A particle in a convex heptagon

The vertices are A(3, 0), B(9, 1), C(10, 5), D(4, 10), E(1, 7), F(0, 5) and G(0, 1). Bound the lowest eigenvalue λ of the continuum −∇² with hard walls.

Bounds are rounded outwards (lower ones down, upper ones up), and mean energies are rounded up. Gaps and errors come from the printed bounds.

Each side has a linear function d that vanishes on it, and a point's distance from it is d/|∇d|.

side | function | length | value at (4, 4) | length/distance
AB | d₁ = 6y + 3 − x | √37 | 23 | 37/23
BC | d₂ = y + 35 − 4x | √17 | 23 | 17/23
CD | d₃ = 80 − 5x − 6y | √61 | 36 | 61/36
DE | d₄ = x + 6 − y | 3√2 | 6 | 1
EF | d₅ = 2x + 5 − y | √5 | 9 | 5/9
FG | d₆ = x | 4 | 4 | 1
GA | d₇ = x + 3y − 3 | √10 | 13 | 10/13

The area is S = 69, the perimeter P = 31.657, and the last column adds up to Q = 7.3671. As 17d₁ + 11d₃ + 36d₅ = 1111, the inradius is R ≤ 1111/(17√37 + 11√61 + 36√5) ≤ 4.118. With j = 2.4048255… the first zero of J₀, the classical inequalities for convex regions give:

name | inequality | bound
Hersch | λ ≥ (π/2R)² | 0.1455
Makai | λ ≥ (πP/4S)² | 0.1298
Faber–Krahn | λ ≥ πj²/S | 0.2633
Pólya–Szegő | λ ≤ j²Q/2S | 0.3088
Pólya | λ ≤ (πP/2S)² | 0.5194

Next, |∇ψ|² = (1/24)(∂xψ − 3∂yψ)² + (2/33)(2∂xψ + 3∂yψ)² + (7/88)(3∂xψ − ∂yψ)². The longest chords in these directions are (59/19)×(1, −3) (between D and (135/19, 13/19)), (37/14)×(2, 3) (between G and (37/7, 125/14)) and (40/13)×(3, −1) (between F and (120/13, 25/13)). On a chord t×v, the squared derivative along v costs at least π²/t², so λ ≥ π²(361/83544 + 392/45177 + 1183/140800) ≥ 0.2112.

Barta's bound is the infimum of −∇²φ/φ for a positive φ. With φ = d₁^0.8 d₂^0.5 d₃^0.8 d₄^0.7 d₅^0.1 d₆^0.6 d₇^0.2 that ratio is

5.92/d₁² + 4.25/d₂² + 9.76/d₃² + 0.42/d₄² + 0.45/d₅² + 0.24/d₆² + 1.6/d₇² − 8/(d₁d₂) + 39.68/(d₁d₃) + 7.84/(d₁d₄) + 1.28/(d₁d₅) + 0.96/(d₁d₆) − 5.44/(d₁d₇) − 11.2/(d₂d₃) + 3.5/(d₂d₄) + 0.9/(d₂d₅) + 2.4/(d₂d₆) + 0.2/(d₂d₇) − 1.12/(d₃d₄) + 0.64/(d₃d₅) + 4.8/(d₃d₆) + 7.36/(d₃d₇) − 0.42/(d₄d₅) − 0.84/(d₄d₆) + 0.56/(d₄d₇) − 0.24/(d₅d₆) + 0.04/(d₅d₇) − 0.24/(d₆d₇).

Exact Bernstein coefficients on 20 triangles show it to be at least 0.196. At (4.2, 4.5), where d = (25.8, 22.7, 32, 5.7, 8.9, 4.2, 14.7), it is 0.1967. This bound is below Faber–Krahn's.

Crouzeix–Raviart elements prove λ₂ ≥ 0.650, so Temple's bound is mean − variance/(0.650 − mean). The trial states are d₁d₂d₃d₄d₅d₆d₇ times a polynomial. The mean energy and variance below belong to the polynomial that is best for Temple, and Rayleigh's upper bound has its own.

degree | terms | mean | variance | Temple | Rayleigh | gap/Rayleigh | time
0 | 1 | 0.3491 | 0.05027 | 0.1820 | 0.3491 | 48% | 8 ms
1 | 3 | 0.3427 | 0.03796 | 0.2191 | 0.3121 | 30% | 10 ms
2 | 6 | 0.3493 | 0.03746 | 0.2247 | 0.2965 | 24% | 10 ms
4 | 15 | 0.3677 | 0.0326 | 0.2522 | 0.2862 | 12% | 20 ms
6 | 28 | 0.3713 | 0.03086 | 0.2605 | 0.2826 | 7.8% | 30 ms
8 | 45 | 0.3746 | 0.02994 | 0.2658 | 0.2812 | 5.5% | 50 ms

Lehmann–Goerisch with 916 quintic finite-element functions gives 0.2798906 ≤ λ ≤ 0.2798908. Measured from the latter, Temple's error at degree 8 is about 11 times Rayleigh's. At E, with 161.6°, ψ grows as r^1.11, but these polynomials as r².